Ground-state bootstrap of a triangle of quartic oscillators

On the whole of ℝ³, with ħ = 1, H = ½(p_x² + p_y² + p_z²) + V and
  V = 0.5(x² + y² + z²) + 0.25(x⁴ + y⁴ + z⁴) + 3(x²y² + x²z²) + 3yz.
Bound the ground energy E₀ on both sides.

Bounds, including derived ones, are rounded outwards (lower ones down, upper ones up). Widths and growth factors come from the printed numbers, and keep two significant digits.

Expanded, V = 0.25x⁴ + 3x²y² + 3x²z² + 0.25y⁴ + 0.25z⁴ + 0.5x² + 0.5y² + 3yz + 0.5z². The ground state is invariant under x → −x, (y, z) → (−y, −z) and (y, z) → (z, y). The partial derivatives of V are
  V_x = x³ + 6xy² + 6xz² + x
  V_y = 6x²y + y³ + y + 3z
  V_z = 6x²z + z³ + 3y + z
Stationarity, ⟨[H, O]⟩ = 0, gives
  O = xp_x: ⟨p_x²⟩ = ⟨x⁴⟩ + 6⟨x²y²⟩ + 6⟨x²z²⟩ + ⟨x²⟩
  O = yp_y: ⟨p_y²⟩ = 6⟨x²y²⟩ + ⟨y⁴⟩ + ⟨y²⟩ + 3⟨yz⟩
So E₀ = ⟨ε⟩, with ε = 0.75x⁴ + 9x²y² + 9x²z² + 0.75y⁴ + 0.75z⁴ + x² + y² + 6yz + z².

Every state has ⟨O†O⟩ ≥ 0, and the ground state also has ⟨O†[H, O]⟩ ≥ 0, as O cannot lower its energy. For O = ∂_x + W, with a polynomial W, these are ⟨P⟩ ≥ 0 and ⟨N⟩ ≥ 0, where
  P = xV_x + W² − W_x, N = ½V_xx − 2WV_x + 0.5|∇W|², and likewise in the other variables.

From below:
  O = ∂_x + 2x: P₁ = x⁴ + 6x²y² + 6x²z² + 5x² − 2
  O = ∂_y + 1.3y + 1.2z: P₂ = 6x²y² + y⁴ + 2.69y² + 6.12yz + 1.44z² − 1.3
  O = ∂_z + 1.2y + 1.3z: P₃ = 6x²z² + z⁴ + 1.44y² + 6.12yz + 2.69z² − 1.3
  ε − 0.5P₁ − 0.5P₂ − 0.5P₃ = 0.25x⁴ + 3x²y² + 3x²z² + 0.25y⁴ + 0.25z⁴ − 1.5x² − 1.065y² − 0.12yz − 1.065z² + 2.3
This equals −0.3 + 2.67x²y² + 2.67x²z² + Σ vᵀGv, where the positive pivots of G's Gaussian elimination show that it is a sum of squares:
  v = (z², y², x², 1), G = [0.25, 0, 0.165, −0.5636; 0, 0.25, 0.165, −0.5636; 0.165, 0.165, 0.25, −0.75; −0.5636, −0.5636, −0.75, 2.6], pivots ≈ 0.25, 0.25, 0.032, 0.058
  v = (z, y), G = [0.0622, −0.06; −0.06, 0.0622], pivots ≈ 0.062, 0.0043
Hence E₀ ≥ −0.3.

From above:
  O = ∂_x + 3.9x: N₄ = −7.8x⁴ − 46.8x²y² − 46.8x²z² − 6.3x² + 3y² + 3z² + 8.105
  O = ∂_y + 2.9y + 0.4z: N₅ = −34.8x²y² − 4.8x²yz − 5.8y⁴ − 0.8y³z + 3x² − 4.3y² − 18.2yz − 2.4z² + 4.785
  O = ∂_z + 0.4y + 2.9z: N₆ = −4.8x²yz − 34.8x²z² − 0.8yz³ − 5.8z⁴ + 3x² − 2.4y² − 18.2yz − 4.3z² + 4.785
  −ε − 0.14N₄ − 0.16N₅ − 0.16N₆ = 0.342x⁴ + 3.12x²y² + 1.536x²yz + 3.12x²z² + 0.178y⁴ + 0.128y³z + 0.128yz³ + 0.178z⁴ − 1.078x² − 0.348y² − 0.176yz − 0.348z² − 2.6659
This equals −3.56 + Σ vᵀGv:
  v = (z², yz, y², x², 1), G = [0.178, 0.064, −0.057, 0.11, −0.174; 0.064, 0.114, 0.064, 0.058, −0.088; −0.057, 0.064, 0.178, 0.11, −0.174; 0.11, 0.058, 0.11, 0.342, −0.539; −0.174, −0.088, −0.174, −0.539, 0.8941], pivots ≈ 0.18, 0.091, 0.081, 0.068, 0.044
  v = (xz, xy), G = [2.9, 0.71; 0.71, 2.9], pivots ≈ 2.9, 2.7
Hence E₀ ≤ 3.56.

Give weight 1 to x, y and z and weight 2 to each momentum. Both conditions, for all O up to a total weight, and stationarity, for products of two such O, form a semidefinite program in the moments. Its least and greatest ⟨H⟩ bound E₀, and its duals are checked exactly. The width between the bounds is relative to the zero-point energy, E₀ − min V ≈ 4.00.

constraints | free moments | lower | upper | width | seconds
⟨V⟩ with position moments only | 9 | −2.0001 | none | — | 0.03
weight 2, without ⟨O†[H, O]⟩ ≥ 0 | 9 | 0.23 | none | — | 0.03
weight 2 (13 operators) | 9 | 0.23 | 3.37 | 0.79 | 0.08
weight 3 (32 operators) | 22 | 1.969 | 2.25 | 0.070 | 0.1
weight 4 (71 operators) | 43 | 1.99665 | 2.026 | 0.0073 | 0.4
weight 5 (140 operators) | 81 | 1.9971462 | 1.99731 | 4.1×10⁻⁵ | 2
weight 6 (259 operators) | 137 | 1.99715318 | 1.9971547 | 3.8×10⁻⁷ | 16

Trial states give E₀ ≤ 2.372 (Hartree product) and E₀ ≤ 1.99715327 (24 oscillator states a variable). The bootstrap's upper bound passes the first at weight 3.

With constraints left out at weight 5, each bound's distance from the opposite end of the best interval, [1.99715318, 1.99715327], grows by the factor in brackets:

restriction | lower | upper
no product of two momenta | 1.99669 (×66) | 2.0066 (×60)
no O above weight 2 mixes three variables | 1.997108 (×6.4) | 1.9988 (×11)
⟨O†O⟩ only to weight 4 | 1.997093 (×8.5) | 2.0029 (×37)
no O of weight 5 acts on x | 1.99670 (×64) | 2.014 (×110)
no O of weight 5 acts on y or z | 1.99666 (×70) | 2.020 (×150)

The same constraints bound other means. The further columns are uncertified.

mean of | certified at weight 5 | a loose optimum at weight 2, without ⟨O†[H, O]⟩ ≥ 0 | Hartree product state
x² | [0.19664, 0.19671] | 0.25 | 0.22
y² | [0.58485, 0.58513] | 1.84 | 0.28
x²y² | [0.08787, 0.08791] | 0 within 10⁻⁴ | 0.063
yz | [−0.39159, −0.39130] | −1.64 | 0 within 10⁻⁴
x⁴ | [0.12205, 0.12213] | 0.73 | 0.15
p_x² | [1.37326, 1.37359] | 0.98 | 1.12

The covariance of x² and y² is in [−0.02724, −0.02709], so they are anticorrelated. The variance of y is at least 0.584, so the dipole sum rule makes its polarizability at least 4 × 0.584² ≥ 1.364. The harmonic approximation min V + ½Σω, with min V ≈ −2 and ω ≈ 2, 3.16, 5, gives 3.08, which is provably too high.